Enclosing the natural occupation numbers of 1,2-dichloroethane

1,2-Dichloroethane, C₂H₄Cl₂, has the SMILES ClCCCl, whose order numbers its heavy atoms. The conformer taken has these (x, y, z) in Å and their images under x → −x and (y, z) → (−y, −z): Cl1 (0, 0.15, 2.15), C2 (0, −0.56, 0.51), H on C2 (0.89, −1.19, 0.41). Ĥ is the Coulomb Hamiltonian of 10 electrons (40 more are frozen) in 7 orbitals: 9ag² 9bu² 3bg² 3au² 10ag² of Hartree–Fock (RHF) in cc-pVDZ, and the span of their 2 most occupied MP2 natural virtuals. Its rounded integrals define a finite-basis problem, not the continuum one. Energies are in mEh, with totals counted from E(RHF) = −997.079 Eh. The Fock levels are 9ag −525, 9bu −460, 3bg −448, 3au −444, 10ag −439, 10bu 350 and 11ag 416. Percentages are uncertified weights of vectors in excitations i → a of the RHF determinant (only the largest are listed).

ψ is the lowest of 59 ¹Ag states (in C₂h), and n₁ ≥ … ≥ n₇ are the eigenvalues of its spin-summed one-electron density matrix. Given sharp floors L under its energy and β under the next level, bound them from the energies E and occupations of trial states φ: Ritz vectors in the Hartree–Fock determinant's Krylov spaces. Bounds are rounded outwards. Widths are taken from the printed bounds; other table entries, intermediate steps and diagnostics use unrounded values.

As an exception, sums of occupations come from their rounded bounds. The margin (±) from Weyl's inequality is rounded up.

The second ¹Ag level (66% 9bu → 10bu), rounded down, is β = 475. A verified Cholesky factorization of Ĥ − β plus a rank-one term proves that only ψ lies below it (this step needs the whole matrix, and is not timed below). A converged Temple bound gives L ≈ −8.585. By Eckart, the angle between φ and ψ has sin²θ ≤ (E − L)/(β − L). Half of any orbital's occupation is a probability, sin²α, and no measurement separates two states by more than their angle, so α moves by at most θ. By min–max this holds for each n_k.

Krylov 2 lies 0.29429 above L, so θ ≤ arcsin √(0.29429/483.585) ≈ 0.02468. Its n₆ = 0.00624 has α = 0.0559, so ψ's lies between 2 sin²(0.0559 − θ) and 2 sin²(0.0559 + θ), in [0.001, 0.013]. Its n₅ = 1.99242 has α = 1.5092, so ψ's lies between 2 sin²(1.5092 − θ) and 2 sin²(1.5092 + θ), in [1.985, 1.998]. Weyl's inequality with the trace distance gives only n₆ = 0.0062 ± 0.0494, which does not even prove it positive. The last column divides by the uncertified true n₆ = 0.00740.
φ | dimension | ms to find φ | E − L | θ ≤ | true θ (uncertified) | n₅ of φ | of ψ | n₆ of φ | of ψ | width/n₆
RHF | 1 | <0.1 | 8.58 | 0.134 | 0.083 | 2 | [1.964, 2] | 0 | [0, 0.036] | 4.9
Krylov 2 | 2 | 0.1 | 0.294 | 0.0247 | 0.016 | 1.9924 | [1.985, 1.998] | 0.0062 | [0.001, 0.013] | 1.6
Krylov 4 | 4 | 0.2 | 0.00372 | 0.00278 | 0.0022 | 1.9936 | [1.9929, 1.9943] | 0.0074 | [0.0067, 0.0081] | 0.19
Krylov 6 | 6 | 0.3 | 9.16×10⁻⁵ | 0.000436 | 0.00027 | 1.9936 | [1.99348, 1.99369] | 0.0074 | [0.00730, 0.00752] | 0.030

With Krylov 6's θ ≤ 0.000436:
occupation | φ's natural orbital | in φ | α | in ψ
n₁ | 100% 3bg | 1.99875 | 1.54580 | [1.998707, 1.998795]
n₂ | 100% 3au | 1.99861 | 1.54446 | [1.998566, 1.998659]
n₃ | 98% 10ag | 1.99801 | 1.53922 | [1.99795, 1.99807]
n₄ | 100% 9bu | 1.99725 | 1.53371 | [1.99718, 1.99732]
n₅ | 98% 9ag | 1.99359 | 1.51414 | [1.99348, 1.99369]
n₆ | 100% 10bu | 0.00741 | 0.06089 | [0.00730, 0.00752]
n₇ | 100% 11ag | 0.00639 | 0.05654 | [0.00628, 0.00649]

The weak occupations, from n₆ on, add up to [0.01358, 0.01401], while 10 less the others gives [0.01346, 0.01412]. Provably none lies between 0.02 and 1.98, a common rule for choosing active orbitals. Lowering L by 0.1 would widen n₆ to [0.0043, 0.0114], by 1 to [0.0004, 0.0226] and by 10 to [0, 0.082].

Varying C2–C3 (moving its two sides rigidly), with new orbitals, Krylov 6 gives:
C2–C3 | E − L | β − L | θ ≤ | n₅ of φ | of ψ | n₆ of φ | of ψ
1.30 Å | 0.000215 | 480 | 0.000669 | 1.9933 (9ag) | [1.99317, 1.99349] | 0.0087 (10bu) | [0.00849, 0.00885]
1.51 Å | 9.16×10⁻⁵ | 484 | 0.000436 | 1.9936 (9ag) | [1.99348, 1.99369] | 0.0074 (10bu) | [0.00730, 0.00752]
1.80 Å | 0.000115 | 492 | 0.000485 | 1.9933 (9ag) | [1.99319, 1.99343] | 0.0070 (11ag) | [0.00691, 0.00715]

So n₆ falls at each step from 1.30 Å to 1.80 Å.